Bose–Hubbard model on the body-centred cubic lattice at filling 1

Each site of the infinite body-centred cubic lattice holds any number of bosons, n = b†b. A site has 8 neighbours.
H = −Σ_⟨ij⟩ K_ij + Σ u_i, with K_ij = b_i†b_j + h.c. and u = 50n(n − 1).
Bound e, the lowest energy per site at mean density ⟨n⟩ = 1.

Bounds and percentage ranges are rounded outwards (lower ends down, upper ends up). Gaps and other percentages come from the printed numbers.

Anderson's bound writes H as a sum of overlapping cluster Hamiltonians h, each at least its lowest level. A chemical potential handles the density: replacing u by v = u − 6n shifts e by −6. Each h conserves N = Σ n, so small N can be diagonalized (levels at or near the minimum are rounded down, to certified floors). For the tail of large N, h is bounded by a sum of one-site floors, since ±K_ij ≤ n_i + n_j.
A bond has h = −K₁₂ + (1/8)(v₁ + v₂). On |1, 1⟩, |2, 0⟩ (symmetrized) it is [−3/2, −2; −2, 11]. For N = 0…2 the lowest levels are 0, −1.75, −1.8123. For whole n the floor is 6.25n² − 8n ≥ 10n − 11.75 on each end, so h ≥ 10N − 23.5, which is at least 6.5 from N = 3 on. So e ≥ 6 + 4 × (−1.8123) ≥ −1.250.

For the star of bonds around a site, let h be 0.87u − 41.17n at the centre, plus the mean of 0.13u − 0.96n − 4K over its 8 neighbours. For N = 0…12 the lowest levels are 0, −41.219, −41.473, −41.698, −41.891, −42.053, −42.18, −42.272, −42.324, −42.3335, −41.093, −39.785, −38.413, and none is below −36.976 from there to N = 16. For whole n the floor is 43.5n² − 88.67n ≥ 2n − 47.17 on the centre and 0.8125n² − 1.4325n ≥ 2n − 3.615 on each of 8 tips, so h ≥ 2N − 76.09, which is at least −42.09 from N = 17 on. The stars add up to H with u replaced by u − 42.13n, so e ≥ 42.13 − 42.3335 ≥ −0.204.

Trial states bound e from above. The best Gutzwiller product of one-site states that was found has n = 1. On-site energy 0 and hopping 0 give e ≤ 0.000. Products of clusters of 2 sites, holding 1/8 of the bonds, give −0.019. Those of 4 sites, holding 1/4 of the bonds, give −0.040. A pair gas starts from n = 1 everywhere, with energy 0. Exciting a bond to (|2, 0⟩ + |0, 2⟩)/√2 costs Δ = 100, with matrix element τ = 2. Let ψ be the square root of a distribution that excites disjoint bonds with weight y² each, y = 0.02. As ψ ≥ 0 and no off-diagonal element of H is positive, other hops can be dropped, and a bond that is excited with probability w adds at most w(Δ − 2τ/y). The monomer–dimer recursion gives w ≥ 0.0003976. With 4 bonds per site that adds at most −0.159, so e ≤ −0.159.

In the table, a cluster's bonds first have equal weights within a class, each with its share of its ends. Then each u, n and bond gets its own weight. The chemical potential is optimized for every entry. Sectors up to the listed N are certified one by one, on symmetric states, which hold the lowest level by Perron–Frobenius. Gaps from the reweighted bounds to −0.159 are relative to T = 0.318, the size of the retained hopping energy in the pair gas.
clusters | sites | N ≤ | states in the largest sector | e ≥ (equal) | e ≥ (reweighted) | gap | seconds
bonds | 2 | 24 | 13 | −1.249 | −1.249 | 343% | 0.05
4-rings | 4, 4 | 8 | 29 | −0.650 | −0.650 | 154% | 0.08
stars | 9 | 16 | 795 | −0.296 | −0.204 | 14% | 0.5

Once averaged over the lattice's symmetries, a state has the same ⟨n⟩, ⟨u⟩ and ⟨K⟩ throughout each class, and reweighting exploits that. The optimum of the equally weighted stars has these uncertified averages:
part | averages | its best share of the class's u or K
α: 1 site of degree 8 | ⟨n⟩ = 1.00, ⟨u⟩ = 0.54 | 0.87
β: 8 sites of degree 1 | ⟨n⟩ = 1.00, ⟨u⟩ = 0.10 | 0.13
8 bonds α–β | ⟨K⟩ = 0.15 | 1.00
After reweighting, ⟨u⟩ = 0.26 on sites and ⟨K⟩ = 0.12 on bonds. Leaving the weights of n or of u unoptimized gives −0.257 or −0.296. With all weights free, also making equivalent sites agree on every P(n) up to n = 4 adds nothing visible. At the reweighted optimum (−0.204) the 9-site cluster has N = 9. Thus −0.204 ≤ e ≤ −0.159, and the Gutzwiller bound is too high by 50% to 65% of T.

With the hopping scaled by s, using reweighted stars (the Gutzwiller bound stays at 0):
s | e ≥
1/4 | −0.011
1/2 | −0.045
3/4 | −0.108
5/4 | −0.342
3/2 | −0.531
2 | −1.115
As e is concave in s, the true hopping energy at s = 1 is at least (−0.342 + 0.159)/0.25 = −0.732 and at most (−0.159 + 0.045)/0.5 = −0.228.